Sums of squares for the gap of a qutrit chain with a matrix-product ground state

On an infinite chain with the states |0⟩, |1⟩, |2⟩, Ω has amplitudes ⋯A(s₁)A(s₂)⋯, where
A(0) = [[2,1], [−1,−2]]
A(1) = [[1,−1], [−2,1]]
A(2) = [[1,−2], [1,1]]
In H = Σhᵢ, each h projects 2 adjacent sites on the kernel of their density matrix in Ω. Bound the bulk gap Δ.

All bounds are rounded outwards (lower ones down, upper ones up). The percentage width comes from the printed bounds, as does the percentage after “at least”, which is rounded down.

The entries of A(s₁)A(s₂) give the 2-site states that occur in Ω:
(1,1): 3|00⟩ + 3|02⟩ + 3|10⟩ + 3|11⟩ + 4|20⟩ + 5|21⟩ − |22⟩
(1,2): −|01⟩ − 3|02⟩ + 3|10⟩ − 2|11⟩ − 3|12⟩ + 5|20⟩ − 3|21⟩ − 4|22⟩
(2,1): 3|01⟩ − 3|02⟩ − 5|10⟩ − 4|11⟩ − |12⟩ + |20⟩ − |21⟩ + 2|22⟩
(2,2): 3|00⟩ − |01⟩ − 4|10⟩ + 3|11⟩ + 5|12⟩ − |20⟩ − |22⟩
They span 4 of 9 dimensions. Products of length 2 span all 2×2 matrices and 3 sites have exactly 4 zero-energy states. So on any longer stretch those differ only by their end indices, and Ω is the infinite chain's only one. The range of h is the orthogonal complement, spanned by these vectors:
|00⟩ + |11⟩ − |12⟩ − |21⟩ + |22⟩
|01⟩ + 3|02⟩ − |11⟩ + |12⟩ + |20⟩ − 2|21⟩
2|00⟩ − |01⟩ + 2|02⟩ − 3|11⟩ − |20⟩ − |22⟩
3|01⟩ − |02⟩ + |11⟩ − |12⟩ − 2|20⟩ + |21⟩ − 3|22⟩
2|01⟩ − |02⟩ + 3|10⟩ − |11⟩ + 4|12⟩ + |20⟩ − |21⟩ + 2|22⟩

The transfer map E(X) = ΣA(s)XA(s)ᵀ is [[6,−1,−1,6], [−3,−2,−1,−5], [−3,−1,−2,−5], [6,1,1,6]] on X₁₁,X₁₂,X₂₁,X₂₂. From (x + 1)(x − 12)(x² + 3x + 4) = 0 its top eigenvalue is λ = 12, with left eigenvector L = diag(1, 1) and right R = [[25,−12], [−12,21]]. The next in modulus is 2.00e^(±0.77πi), so the correlation length is 0.558.

One site has density matrix [[134,13,13], [13,239,86], [13,86,179]]/552. A single mode Σₓe^(ikx)(Oₓ − ⟨O⟩)Ω is orthogonal to Ω, so Δ is at most its energy f/S, where f and S are the Fourier sums over all x of ⟨O₀†HOₓ⟩ and of the connected Cₓ = ⟨O₀†Oₓ⟩. Cₓ and S come from unrounded values:
O | ⟨O⟩ | C₀, C₁, C₂ | f | k | S | Δ ≤
|0⟩⟨0| | 67/276 | 0.184, 17/4761, −49/57132 | 0.2661 + 0.04733 cos k | π | 0.1747 | 1.26
|0⟩⟨1| | 13/552 | 0.432, −0.0359, 0.0126 | 0.425 − 0.0327 cos k | π | 0.537 | 0.853
|0⟩⟨2| | 13/552 | 0.324, −0.0250, 0.0000996 | 0.4049 − 0.004441 cos k | π | 0.3725 | 1.10
|1⟩⟨0| | 13/552 | 0.242, −0.0359, 0.0126 | 0.318 − 0.0400 cos k | π | 0.346 | 1.04
|1⟩⟨1| | 239/552 | 0.246, 0.0133, 0.00230 | 0.3180 + 0.07846 cos k | π | 0.2257 | 1.07
|1⟩⟨2| | 43/276 | 0.300, 281/6348, −0.0226 | 0.375 + 0.147 cos k | 2π/3 | 0.289 | 1.05
|2⟩⟨0| | 13/552 | 0.242, −0.0250, 0.0000996 | 0.322 − 0.0153 cos k | π | 0.291 | 1.16
|2⟩⟨1| | 43/276 | 0.409, 281/6348, −0.0226 | 0.4024 + 0.1309 cos k | 2π/3 | 0.3978 | 0.848
|2⟩⟨2| | 179/552 | 0.219, −0.0396, 0.00329 | 0.309 − 0.0643 cos k | π | 0.304 | 1.23
Optimizing a plane wave of one tensor B that replaces the A's on 1, 2, 3, 4, 5 sites (8, 24, 72, 216, 648 parameters, 2 s) gives Δ ≤ 0.5027, 0.496523, 0.496486, 0.496485, 0.496485 at k = π.

A short certificate, checked exactly, is M = {h₁,h₂} + 0.4h₁ + 0.42h₂ ≥ 0, with h² = h. The anticommutators have total weight 1 at distance 1, as in H², and farther terms commute and have products ≥ 0. So the translates of M add up to at most H² − 0.18H, and Δ ≥ 0.18.

Lower bounds. Let εₘ be the least nonzero level of m consecutive terms with open ends. Terms more than 1 apart commute, so their products are ≥ 0, and ‖h‖ ≤ 1. Squaring the block and adding its translates, as Knabe did, then gives Δ ≥ (mεₘ − 1)/(m − 1). Gosset and Mozgunov's weights j(m + 1 − j) on the terms give (25/21)(ε₄ − 1/5) at m = 4. More flexibly, a semidefinite program makes Σᵢⱼhᵢhⱼ/(m − |i − j|) − γΣhᵢ/m + Y⊗1 − 1⊗Y ≥ 0 on the block, where Y acts on the excited states of m − 1 terms, within each class of strings that they connect. Over all translates Y cancels and only distant products are missing, so H² ≥ γH and Δ ≥ γ.
m | largest matrix | εₘ ≥ | Knabe | Gosset–Mozgunov | unknowns in Y | γ | seconds
2 | 27 | 0.5909 | 0.1818 | 0.1818 | 15 | 0.422 | 0.01
3 | 81 | 0.5396 | 0.3094 | 0.332 | 276 | 0.4950 | 0.07
4 | 243 | 0.5206 | 0.3608 | 0.381 | 3003 | 0.496429 | 6

What mattered at m = 3. Each version of that inequality is limited by a worst block state (uncertified), whose products at distance 0, 1, … add up to about the best γ, in units of its energy. With Y = 0 it has 25, 51, 24% of its energy on successive terms, whereas Y forces equal shares.
version | products by distance | γ
Y = 0 | 1.000, −0.692, 0.013 | 0.320
no products beyond distance 1 | 1.000, −0.566 | 0.434
full | 1.000, −0.521, 0.016 | 0.4950

So 0.496429 ≤ Δ ≤ 0.496485, a width of 0.011% of the upper bound. The level ε₄ exceeds Δ by at least 4.8%. A ring of 9 sites has gap 0.500 (uncertified), but these bounds are for the infinite chain.